A particle in a convex heptagon

The vertices are A(0, 0), B(6, 0), C(9, 2), D(9, 4), E(8, 6), F(7, 6) and G(1, 4). Bound the lowest eigenvalue λ of the continuum −∇² with hard walls.

Bounds are rounded outwards (lower ones down, upper ones up), and mean energies are rounded up. Gaps and errors come from the printed bounds.

Each side has a linear function d that vanishes on it, and a point's distance from it is d/|∇d|.

side | function | length | value at (5, 3) | length/distance
AB | d₁ = y | 6 | 3 | 2
BC | d₂ = 3y + 12 − 2x | √13 | 11 | 13/11
CD | d₃ = 9 − x | 2 | 4 | 1/2
DE | d₄ = 22 − 2x − y | √5 | 9 | 5/9
EF | d₅ = 6 − y | 1 | 3 | 1/3
FG | d₆ = x + 11 − 3y | 2√10 | 7 | 20/7
GA | d₇ = 4x − y | √17 | 17 | 1

The area is S = 40, the perimeter P = 25.289, and the last column adds up to Q = 8.4278. As 3d₁ + d₂ + 2d₆ = 34, the inradius is R ≤ 34/(3 + √13 + 2√10) ≤ 2.630. With j = 2.4048255… the first zero of J₀, the classical inequalities for convex regions give:

name | inequality | bound
Hersch | λ ≥ (π/2R)² | 0.3567
Makai | λ ≥ (πP/4S)² | 0.2465
Faber–Krahn | λ ≥ πj²/S | 0.4542
Pólya–Szegő | λ ≤ j²Q/2S | 0.6093
Pólya | λ ≤ (πP/2S)² | 0.9863

Next, |∇ψ|² = (1/10)(∂xψ − 3∂yψ)² + (1/10)(3∂xψ + ∂yψ)². The longest chords in these directions are (17/10)×(1, −3) (between B and (43/10, 51/10)) and 3×(3, 1) (between A and (9, 3)). On a chord t×v, the squared derivative along v costs at least π²/t², so λ ≥ π²(10/289 + 1/90) ≥ 0.4511.

Barta's bound is the infimum of −∇²φ/φ for a positive φ. With φ = d₁^0.8 d₂^0.2 d₃^0.9 d₄^0.1 d₅^0.4 d₆^0.6 d₇^0.6 that ratio is

0.16/d₁² + 2.08/d₂² + 0.09/d₃² + 0.45/d₄² + 0.24/d₅² + 2.4/d₆² + 4.08/d₇² − 0.96/(d₁d₂) + 0.16/(d₁d₄) + 0.64/(d₁d₅) + 2.88/(d₁d₆) + 0.96/(d₁d₇) − 0.72/(d₂d₃) − 0.04/(d₂d₄) + 0.48/(d₂d₅) + 2.64/(d₂d₆) + 2.64/(d₂d₇) − 0.36/(d₃d₄) + 1.08/(d₃d₆) + 4.32/(d₃d₇) − 0.08/(d₄d₅) − 0.12/(d₄d₆) + 0.84/(d₄d₇) − 1.44/(d₅d₆) − 0.48/(d₅d₇) − 5.04/(d₆d₇).

Exact Bernstein coefficients on 24 triangles show it to be at least 0.352. At (5.7, 2.9), where d = (2.9, 9.3, 3.3, 7.7, 3.1, 8, 19.9), it is 0.3528. This bound is below Faber–Krahn's.

Crouzeix–Raviart elements prove λ₂ ≥ 0.993, so Temple's bound is mean − variance/(0.993 − mean). The trial states are d₁d₂d₃d₄d₅d₆d₇ times a polynomial. The mean energy and variance below belong to the polynomial that is best for Temple, and Rayleigh's upper bound has its own.

degree | terms | mean | variance | Temple | Rayleigh | gap/Rayleigh | time
0 | 1 | 0.7105 | 0.246 | no bound | 0.7105 | – | 7 ms
1 | 3 | 0.6084 | 0.14315 | 0.2361 | 0.5949 | 60% | 8 ms
2 | 6 | 0.6360 | 0.10077 | 0.3537 | 0.5677 | 38% | 10 ms
4 | 15 | 0.6532 | 0.0716 | 0.4424 | 0.5533 | 20% | 20 ms
6 | 28 | 0.6491 | 0.06186 | 0.4692 | 0.5486 | 14% | 30 ms
8 | 45 | 0.6469 | 0.0555 | 0.4865 | 0.5471 | 11% | 50 ms

Lehmann–Goerisch with 961 quintic finite-element functions gives 0.5458434 ≤ λ ≤ 0.5458439. Measured from the latter, Temple's error at degree 8 is about 47 times Rayleigh's. At F, with 161.6°, ψ grows as r^1.11, but these polynomials as r².